Consistent marginals for the spin-(½, 3/2) XX chain

Each cell n ∈ ℤ has spins aₙ and bₙ of lengths ½ and 3/2 (ħ = 1), and

H = Σₙ [−(aˣₙbˣₙ + aʸₙbʸₙ) − (bˣₙaˣₙ₊₁ + bʸₙaʸₙ₊₁)].

Bound the ground-state energy per cell, e, by requiring a cluster's density matrix to look translation invariant.

Gaps and percentages come from the printed, rounded numbers, unless stated otherwise.

On the consecutive sites b₁, a₂, b₂, a₃, b₃ (written b₁…b₃), sharing each term equally among its copies gives

K = −(1/2) (aˣ₂bˣ₂ + aʸ₂bʸ₂ + aˣ₃bˣ₃ + aʸ₃bʸ₃ + bˣ₁aˣ₂ + bʸ₁aʸ₂ + bˣ₂aˣ₃ + bʸ₂aʸ₃),

whose translates add up to H. The lowest sectors of K begin at −1.69846 for total Sᶻ = ±½ (46 states), −1.639 for ±3/2 (38) and −1.509 for ±5/2 (25). So e ≥ −1.69846 (bounds are verified and rounded outwards). Averaged over translations, the true state has the same reduced density matrix (marginal) on b₁a₂b₂ and b₂a₃b₃, and minimizing ⟨K⟩ under that condition raises the bound to −1.69412. To see what matters, each row below requires one more operator to have the same mean on all its copies in the cluster. Each was picked for its gain and simplicity, from up to 13 tried at that step. Any last rows that gained almost nothing are left out.

operator | copies' means in the previous optimal density matrix | e ≥ | part of the full gain so far | lost if only this row is dropped (from unrounded values)
aˣₙbˣₙ + aʸₙbʸₙ | 0.828, 0.870 | −1.69620 | 52% | 6%
(bᶻₙ)² | 0.54, 0.63, 0.54 | −1.69445 | 92% | 40%
bˣₙaˣₙ₊₁ + bʸₙaʸₙ₊₁ | 0.851, 0.843 | −1.69421 | 98% | 6%

The multipliers of these conditions add terms that cancel between translates. Rounded, they give the certificate

K′ = −0.56 (aˣ₂bˣ₂ + aʸ₂bʸ₂) − 0.44 (aˣ₃bˣ₃ + aʸ₃bʸ₃) − 0.44 (bˣ₁aˣ₂ + bʸ₁aʸ₂) − 0.56 (bˣ₂aˣ₃ + bʸ₂aʸ₃) − 0.02 (bᶻ₁)² + 0.04 (bᶻ₂)² − 0.02 (bᶻ₃)².

The lowest sectors of K′ begin at −1.69421 for total Sᶻ = ±½, −1.651 for ±3/2 and −1.550 for ±5/2. So e ≥ −1.69421. The full −1.69412 uses all the conditions, in a separate certificate.

On a₁…a₄, equal shares give −1.7336, and equal marginals on a₁…a₃ and a₂…a₄ give −1.6868.

operator | copies' means in the previous optimal density matrix | e ≥ | part of the full gain so far | lost if only this row is dropped (from unrounded values)
aˣₙbˣₙ + aʸₙbʸₙ | 0.94, 0.83, 0.83 | −1.7133 | 43% | 55%
bˣₙaˣₙ₊₁ + bʸₙaʸₙ₊₁ | 0.82, 0.79, 0.93 | −1.6880 | 97% | 55%
(bᶻₙ)² | 0.588, 0.633, 0.588 | −1.6875 | 99% | 1%

Rounded, the multipliers of these conditions give

K″ = −0.05 (aˣ₁bˣ₁ + aʸ₁bʸ₁) − 0.5 (aˣ₂bˣ₂ + aʸ₂bʸ₂) − 0.45 (aˣ₃bˣ₃ + aʸ₃bʸ₃) − 0.45 (bˣ₁aˣ₂ + bʸ₁aʸ₂) − 0.5 (bˣ₂aˣ₃ + bʸ₂aʸ₃) − 0.05 (bˣ₃aˣ₄ + bʸ₃aʸ₄).

The multiplier of (bᶻₙ)² rounds to zero. The lowest sectors of K″ begin at −1.68812 for total Sᶻ = ±½, −1.654 for ±3/2 and −1.578 for ±5/2. So e ≥ −1.6882. The last row's −1.6875 uses the multipliers before rounding, and the full −1.6868 uses all the conditions, in separate certificates.

Matrix-product states of bond dimension χ give e ≤ −1.652 (χ = 2), −1.662 (χ = 4) and −1.664 (χ = 8 to 32). The best product state found has −1.500, so the correlation energy is about 0.164. The table's three lower bounds impose no condition, equal means for the terms of H, and equal marginals. The gap from the third to −1.664 is given relative to the correlation energy.

best cluster tried of each length | states | no condition | terms of H | marginals | gap | time
b₁a₂b₂ | 32 | −1.733 | −1.733 | −1.733 | 42% | 0.05 s
a₁…b₂ | 64 | −1.761 | −1.733 | −1.733 | 42% | 0.08 s
b₁…b₃ | 256 | −1.69846 | −1.696 | −1.69412 | 18% | 0.3 s
a₁…b₃ | 512 | −1.724 | −1.696 | −1.694 | 18% | 0.5 s
a₁…a₄ | 1024 | −1.7336 | −1.6880 | −1.6868 | 14% | 3 s

Hence −1.6868 ≤ e ≤ −1.664. The lower bound comes from the marginals on a₁…a₄, by a separate certificate that is not printed. On a₁…a₄, operators outside H close 5% of the gap left at −1.6880.

uncertified mean | optimum on 5 spins | on 7 | trial state
aˣₙbˣₙ + aʸₙbʸₙ | 0.847 | 0.843 | 0.832
bˣₙaˣₙ₊₁ + bʸₙaʸₙ₊₁ | 0.847 | 0.843 | 0.832
(bᶻₙ)² | 0.598 | 0.610 | 0.632

The optimum has entropy 1.00 bits on b₁…b₃ but 1.82 on b₁a₂b₂, a drop that no translation-invariant state can have. On a₁…a₄ the drop is 0.86 bits.